A ring of 23 squares around 1/2 of a flux quantum

A · · · · · ·
B C D E · · ·
F G ○ H I J K
L ○ ○ ○ M N ·
O P Q R S · ·
T U V W · · ·

A flux f = 1/2 threads the hole ○, and the lettered unit squares are field-free, with Neumann walls. Bound the lowest eigenvalue λ₁ of the continuum magnetic Laplacian.

Bounds, including those on the difference between two levels, are rounded outwards (lower ones down, upper ones up). Gaps and that difference come from the printed bounds.

For an upper bound, let ψ have constant modulus, and let its phase change only across the strips from the hole to the outside: D and L of length 1; CG, EH, FG, MN, PU, QV and RW of length 2; HIJK of length 4. They cross at right angles in G and H, and add like resistors, to Σ1/length = 23/4, so λ₁ ≤ π²/(23×23/4) ≤ 0.0747.

From below, split ψ into its means on the squares and a remainder, which costs at least π². That gives 1/λ₁ ≤ 1/a + 1/π², where a is the lowest level of the squares' graph Laplacian, with the phase π on OP and TU. Less 0.0314, that matrix has these Gaussian pivots:

square | neighbours | diagonal | pivot
A | B | 0.9686 | 0.969
B | A C F | 2.9686 | 1.936
C | B D G | 2.9686 | 2.452
D | C E | 1.9686 | 1.561
E | D H | 1.9686 | 1.328
F | B G L | 2.9686 | 2.301
G | C F | 1.9686 | 0.677
H | E I | 1.9686 | 1.116
I | H J M | 2.9686 | 2.072
J | I K N | 2.9686 | 2.486
K | J | 0.9686 | 0.566
L | F O | 1.9686 | 0.977
M | I N S | 2.9686 | 2.304
N | J M | 1.9686 | 0.492
O | L P T | 2.9686 | 1.880
P | O Q U | 2.9686 | 2.437
Q | P R V | 2.9686 | 2.558
R | Q S W | 2.9686 | 2.578
S | M R | 1.9686 | 0.427
T | O U | 1.9686 | 1.252
U | P T V | 2.9686 | 1.213
V | Q U W | 2.9686 | 1.211
W | R V | 1.9686 | 0.0012

All 23 are positive, so a > 0.0314 and λ₁ ≥ 0.0313. On Crouzeix–Raviart triangles of diameter h:

h | edges | Liu's bound | linear Ritz | gap/Ritz | time
1 | 156 | 0.0364 | 0.0477 | 24% | 20 ms
1/2 | 588 | 0.0390 | 0.0436 | 11% | 50 ms
1/4 | 2280 | 0.0402 | 0.0421 | 4.5% | 80 ms
1/8 | 8976 | 0.04078 | 0.04149 | 1.7% | 0.4 s

Given Liu's bound on a higher level, Lehmann–Goerisch with quartic elements encloses two.

f | graph bound | given | λ₁ | λ₂ | strips' bound
1/10 | 0.00146 | λ₃ ≥ 0.191 | 0.001887 to 0.001888 | 0.1385 to 0.1386 | 4π²/13225 ≤ 0.00299
1/5 | 0.00586 | λ₃ ≥ 0.215 | 0.007518 to 0.007520 | 0.1130 to 0.1131 | 16π²/13225 ≤ 0.0120
3/10 | 0.0130 | λ₃ ≥ 0.234 | 0.01678 to 0.01679 | 0.08873 to 0.08874 | 36π²/13225 ≤ 0.0269
2/5 | 0.0227 | λ₃ ≥ 0.248 | 0.02937 to 0.02938 | 0.06686 to 0.06688 | 64π²/13225 ≤ 0.0478
9/20 | 0.0280 | λ₃ ≥ 0.251 | 0.03644 to 0.03645 | 0.05745 to 0.05746 | 81π²/13225 ≤ 0.0605
1/2 | 0.0313 | λ₃ ≥ 0.252 | 0.04112 to 0.04113 | 0.05199 to 0.05200 | 4π²/529 ≤ 0.0747

At f = 1/2 they avoid crossing by 0.0108 to 0.0109, and the lower quartic state has these probabilities, in percent and uncertified:

0.8   ·   ·   ·   ·   ·   ·
0.8 0.3 0.1 0.9   ·   ·   ·
1.5 0.8   ○ 2.1 4.0 5.2 5.7
3.4   ○   ○   ○ 5.4 5.6   ·
5.7 6.7 7.5 7.4 6.7   ·   ·
6.7 7.2 7.7 7.8   ·   ·   ·